How much frustration a ferromagnet on a planar tiling (3.5²; 5⁴; 5⁶) survives, J = (−1, −0.5, J₃)

Spins 1/2 sit on an infinite planar tiling with the polygons (3.5²; 5⁴; 5⁶) around its vertices. Its 2D cell has ten sites (A, B1 to B3, C1 to C6), and B1(−1,1) is B1 shifted by (−1,1) cells. Each cell's 18 bonds form three symmetry classes:
class 1, J₁ = −1: A–B1, A–B1(−1,1), A–B2, A–B2(0,1), A–B3, A–B3(−1,0) (making a connected net)
class 2, J₂ = −0.5: B1–C1, B1–C6, B2–C3(−1,0), B2–C4, B3–C2, B3–C5(0,1) (making three-site paths)
class 3, J₃ > 0: C1–C2, C1–C3, C2–C3, C4–C5, C4–C6, C5–C6 (making triangles)
H = Σ J Sᵢ·Sⱼ counts each bond once, with ħ = 1. Bound J₃*, the largest J₃ at which the fully polarized state is a ground state.

Bounds are rounded outwards (lower ones down, upper ones up), and a tiny safety margin can shift even round values. Gaps come from the printed bounds.

Let p₁, p₂, p₃ average the singlet projector Π = 1/4 − S·S by class. A cell's energy exceeds the polarized state's by 6p₁ + 3p₂ − 6J₃p₃. Three spins obey aΠ₁₂ + bΠ₂₃ ≥ Π₁₃/(1/a + 1/b) for a, b > 0, like conductances in series. The path C1–B1–A–B3–C2 spans a class-3 bond. Sharing each ferromagnetic coupling among that path's symmetry copies gives 1/2 to each of its two class-1 bonds and 1/4 to each of its two class-2 bonds. So J₃* ≥ 1/(2 × 2 + 2 × 4) = 1/12.

To test a magnon, tilt the spins by small angles proportional to u = 0, 0, −1, 1, 0, 3, −3, −3, 3, 0 on A, B1, B2, B3, C1, C2, C3, C4, C5, C6 in every cell. A bond's Π is then proportional to (Δu)², and by class Σ(Δu)² is 4 × 1² = 4, 4 × 2² = 16 and 4 × 3² + 2 × 6² = 108. So J₃* ≤ (4 + 0.5 × 16)/108 = 1/9 < 0.112.

This optimized state lies below the polarized one for J₃ over its entry, by interval arithmetic.
state | J₃* ≤
one magnon, with Bloch phases (120°, −120°) per cell | 0.101
A search for compact bound states of two, three or four magnons found none that beats one magnon.

Spread the coefficients of 6p₁ + 3p₂ − 6J₃p₃ over a cluster to make an operator W, perhaps with added terms whose weights cancel over equivalent places. If W ≥ 0, then summing its symmetry copies shows that no state lies below the polarized one, so J₃* ≥ J₃. Here are two of 18 clusters tried with tuned weights, each the best trade-off of bound and simplicity in its size range:
I, a pentagon: A, B1, C1, C2, B3
II, a class-3 triangle with its three neighbours and three further sites: C1, C2, C3, B1, B3, B2(1,0), A, A(1,0), A(1,−1)
The table has the best J₃ at which a search by Newton's method certified each, to 0.001, with the number of free weights in brackets.
cluster | sites | equal weights | tuned weights | added pair terms | added four-site terms | gap relative to 0.101 | seconds
I | 5 | 0.083 | none free | none free | none free | 18% | <0.1
II | 9 | 0.099 | none free | none free | none free | 2.0% | <0.1

At J₃ = 0.09, number the sites of II from 1 to 9 and share out these weights evenly:
Π, class 1, total 6: 6 over 4–7, 4–9, 5–7, 5–8, 6–8, 6–9
Π, class 2, total 3: 3 over 1–4, 2–5, 3–6
Π, class 3, total −0.54: −0.54 over 1–2, 1–3, 2–3
Interval Cholesky factorization proves W ≥ 0.024 outside the polarized multiplet, where it vanishes, so J₃* ≥ 0.09. The table's 0.099 comes from a separate certificate at that J₃, with equal weights.

The best lower bound is the table's entry for II with equal weights, whose certificate isn't printed. So 0.099 ≤ J₃* ≤ 0.101. The two sides are only 0.002 apart.